Sharing the field among bonds: the XYZ model in a field on a graph of six sites and seven bonds

Each site has a spin ½ with Pauli matrices X, Y, Z, and a string is a product of these. Enclose the lowest eigenvalue E₀ of
  (a) H = −9X₁X₂ − Y₁Y₂ − 9X₁X₃ − Y₁Y₃ − 9X₁X₄ − Y₁Y₄ − 9X₂X₅ − Y₂Y₅ − 9X₃X₅ − Y₃Y₅ − 9X₄X₅ − Y₄Y₅ − 9X₅X₆ − Y₅Y₆ − 9Z₁ − 6Z₂ − 6Z₃ − 6Z₄ − 12Z₅ − 3Z₆
  (b) H = 3X₁X₂ − Z₁Z₂ + 3X₁X₃ − Z₁Z₃ + 3X₁X₄ − Z₁Z₄ + 3X₂X₅ + Z₂Z₅ + 3X₃X₅ + Z₃Z₅ + 3X₄X₅ + Z₄Z₅ + 2X₅X₆ − Y₅Y₆ + Z₅Z₆ − 6Z₁ − 6Z₂ − 6Z₃ − 6Z₄ − 4Z₅ − 3Z₆
  (c) H = −4X₁X₂ − 2Y₁Y₂ − Z₁Z₂ − 2X₁X₃ − Z₁Z₃ − 4X₁X₄ − 2Y₁Y₄ − Z₁Z₄ − 4X₂X₅ − Y₂Y₅ + 2Z₂Z₅ − 2X₃X₅ − Z₃Z₅ − 4X₄X₅ − Y₄Y₅ + 2Z₄Z₅ + 2X₅X₆ − 2Y₅Y₆ + 2Z₅Z₆ − Z₁ − 6Z₂ − 4Z₃ − 6Z₄ − 4Z₅ − 4Z₆

Bounds are rounded outwards (lower ones down, upper ones up). Percentages come from the rounded numbers as printed.

(a) Giving each term its own lowest eigenvalue, E₀ ≥ −112. On one bond, ZZ = q = ±1 is conserved, so YY = −qXX and the second Z is q times the first. That leaves two anticommuting strings, so xXX + yYY + zZZ with fields −b and −b′ has the lowest level qz − √((x − qy)² + (b + qb′)²), listed below for q = 1 and then −1. Each site's field may be divided among its bonds so as to raise the total. Split H into the left sides of
  −9X₁X₂ − Y₁Y₂ − 3Z₁ − 3Z₂ ≥ min(−√(8² + 6²), −√(10² + 0²)) = −10
  −9X₁X₃ − Y₁Y₃ − 3Z₁ − 3Z₃ ≥ −10
  −9X₁X₄ − Y₁Y₄ − 3Z₁ − 3Z₄ ≥ −10
  −9X₂X₅ − Y₂Y₅ − 3Z₂ − 3Z₅ ≥ −10
  −9X₃X₅ − Y₃Y₅ − 3Z₃ − 3Z₅ ≥ −10
  −9X₄X₅ − Y₄Y₅ − 3Z₄ − 3Z₅ ≥ −10
  −9X₅X₆ − Y₅Y₆ − 3Z₅ − 3Z₆ ≥ −10
So E₀ ≥ −70.

Both values of q tie on every bond, as these fields are tuned to make a product state exact. With ⟨Z⟩ = 1/3 and ⟨X⟩ = 2√2/3 on every site, ⟨H⟩ = −63·(8/9) − 42·(1/3) = −70. The bounds meet, so E₀ = −70.

(b) Term by term, E₀ ≥ −59. Split H into the left sides of
  3X₁X₂ − Z₁Z₂ − Z₁ − 3Z₂ ≥ min(−1 − √(3² + 4²), 1 − √(3² + 2²)) = −6
  3X₁X₃ − Z₁Z₃ − (5/2)Z₁ − (3/2)Z₃ ≥ min(−1 − √(3² + 4²), 1 − √(3² + 1²)) = −6
  3X₁X₄ − Z₁Z₄ − (5/2)Z₁ − (3/2)Z₄ ≥ −6
  3X₂X₅ + Z₂Z₅ − 3Z₂ − (3/2)Z₅ ≥ min(1 − √(3² + (9/2)²), −1 − √(3² + (3/2)²)) = 1 − 3√13/2
  3X₃X₅ + Z₃Z₅ − (9/2)Z₃ − Z₅ ≥ min(1 − √(3² + (11/2)²), −1 − √(3² + (7/2)²)) = −1 − √85/2
  3X₄X₅ + Z₄Z₅ − (9/2)Z₄ − Z₅ ≥ −1 − √85/2
  2X₅X₆ − Y₅Y₆ + Z₅Z₆ − (1/2)Z₅ − 3Z₆ ≥ min(1 − √(3² + (7/2)²), −1 − √(1² + (5/2)²)) = −1 − √29/2
So E₀ ≥ −20 − 3√13/2 − √29/2 − √85 ≥ −37.3205.

For an upper bound, take these blocks side by side (unnormalized, with Z = 1 on ↑):
  7|↑↑⟩ − 2|↑↓⟩ + 2|↓↑⟩ − |↓↓⟩ on sites 1 and 3, with ⟨X₁⟩ = 16/29, ⟨Z₁⟩ = ⟨Z₃⟩ = 24/29, ⟨X₃⟩ = −16/29, ⟨X₁X₃⟩ = −11/29, ⟨Z₁Z₃⟩ = 21/29
  3|↑↑⟩ + 3|↑↓⟩ − |↓↑⟩ − |↓↓⟩ on sites 2 and 5, with ⟨X₂⟩ = ⟨X₂X₅⟩ = −3/5, ⟨Z₂⟩ = 4/5, ⟨X₅⟩ = 1, ⟨Y₅⟩ = ⟨Z₅⟩ = ⟨Z₂Z₅⟩ = 0
  3|↑⟩ − |↓⟩ on site 4, with ⟨X₄⟩ = −3/5, ⟨Z₄⟩ = 4/5
  3|↑⟩ − |↓⟩ on site 6, with ⟨X₆⟩ = −3/5, ⟨Y₆⟩ = 0, ⟨Z₆⟩ = 4/5
A term's mean is the product of its parts' means in the blocks. This gives ⟨H⟩ = 3·(16/29)·(−3/5) − (24/29)·(4/5) + 3·(−11/29) − 21/29 + 3·(16/29)·(−3/5) − (24/29)·(4/5) + 3·(−3/5) + 3·(−16/29) + 3·(−3/5) + 2·(−3/5) − 6·(24/29) − 6·(4/5) − 6·(24/29) − 6·(4/5) − 3·(4/5) = −4866/145 ≤ −33.5586.

Hence −37.3205 ≤ E₀ ≤ −33.5586, a gap of 11% of the trial energy's depth below the spectrum's mean (at 0). Numerically (uncertified) E₀ ≈ −34.2380, so the lower bound has 82% of the slack.

(c) Term by term, E₀ ≥ −65. Split H into the left sides of
  −4X₁X₂ − 2Y₁Y₂ − Z₁Z₂ − Z₁ − (5/2)Z₂ ≥ min(−1 − √(2² + (7/2)²), 1 − √(6² + (3/2)²)) = 1 − 3√17/2
  −2X₁X₃ − Z₁Z₃ + Z₁ − 2Z₃ ≥ min(−1 − √(2² + 1²), 1 − √(2² + 3²)) = −1 − √5
  −4X₁X₄ − 2Y₁Y₄ − Z₁Z₄ − Z₁ − (5/2)Z₄ ≥ 1 − 3√17/2
  −4X₂X₅ − Y₂Y₅ + 2Z₂Z₅ − (7/2)Z₂ − 2Z₅ ≥ min(2 − √(3² + (11/2)²), −2 − √(5² + (3/2)²)) = −2 − √109/2
  −2X₃X₅ − Z₃Z₅ − 2Z₃ + (3/2)Z₅ ≥ min(−1 − √(2² + (1/2)²), 1 − √(2² + (7/2)²)) = −1 − √17/2
  −4X₄X₅ − Y₄Y₅ + 2Z₄Z₅ − (7/2)Z₄ − 2Z₅ ≥ −2 − √109/2
  2X₅X₆ − 2Y₅Y₆ + 2Z₅Z₆ − (3/2)Z₅ − 4Z₆ ≥ min(2 − √(4² + (11/2)²), −2 − √(0² + (5/2)²)) = 2 − √185/2
So E₀ ≥ −2 − √5 − 7√17/2 − √109 − √185/2 ≥ −35.9080.

For an upper bound, take these blocks side by side:
  3|↑↑⟩ − |↑↓⟩ − 2|↓↑⟩ + |↓↓⟩ on sites 1 and 3, with ⟨X₁⟩ = −14/15, ⟨Y₁⟩ = 0, ⟨Z₁⟩ = ⟨Z₁Z₃⟩ = 1/3, ⟨X₃⟩ = −2/3, ⟨Z₃⟩ = 11/15, ⟨X₁X₃⟩ = 2/3
  4|↑↑↑⟩ − 6|↑↑↓⟩ − 3|↑↓↑⟩ + 2|↑↓↓⟩ − 3|↓↑↑⟩ + 2|↓↑↓⟩ + 2|↓↓↑⟩ − |↓↓↓⟩ on sites 2, 4 and 5, with ⟨X₂⟩ = ⟨X₄⟩ = −64/83, ⟨Y₂⟩ = ⟨Y₄⟩ = ⟨Y₅⟩ = 0, ⟨Z₂⟩ = ⟨Z₄⟩ = 47/83, ⟨X₅⟩ = −76/83, ⟨Z₅⟩ = −7/83, ⟨X₂X₅⟩ = ⟨X₄X₅⟩ = 66/83, ⟨Y₂Y₅⟩ = ⟨Y₄Y₅⟩ = 22/83, ⟨Z₂Z₅⟩ = ⟨Z₄Z₅⟩ = −23/83
  4|↑⟩ + |↓⟩ on site 6, with ⟨X₆⟩ = 8/17, ⟨Y₆⟩ = 0, ⟨Z₆⟩ = 15/17
This gives ⟨H⟩ = −4·(−14/15)·(−64/83) − (1/3)·(47/83) − 2·(2/3) − 1/3 − 4·(−14/15)·(−64/83) − (1/3)·(47/83) − 4·(66/83) − 22/83 + 2·(−23/83) − 2·(−2/3)·(−76/83) − (11/15)·(−7/83) − 4·(66/83) − 22/83 + 2·(−23/83) + 2·(−76/83)·(8/17) + 2·(−7/83)·(15/17) − 1/3 − 6·(47/83) − 4·(11/15) − 6·(47/83) − 4·(−7/83) − 4·(15/17) ≤ −31.2251.

Hence −35.9080 ≤ E₀ ≤ −31.2251, a gap of 15% of the trial energy's depth below the spectrum's mean (at 0). Numerically E₀ ≈ −32.0264, so the lower bound has 83% of the slack.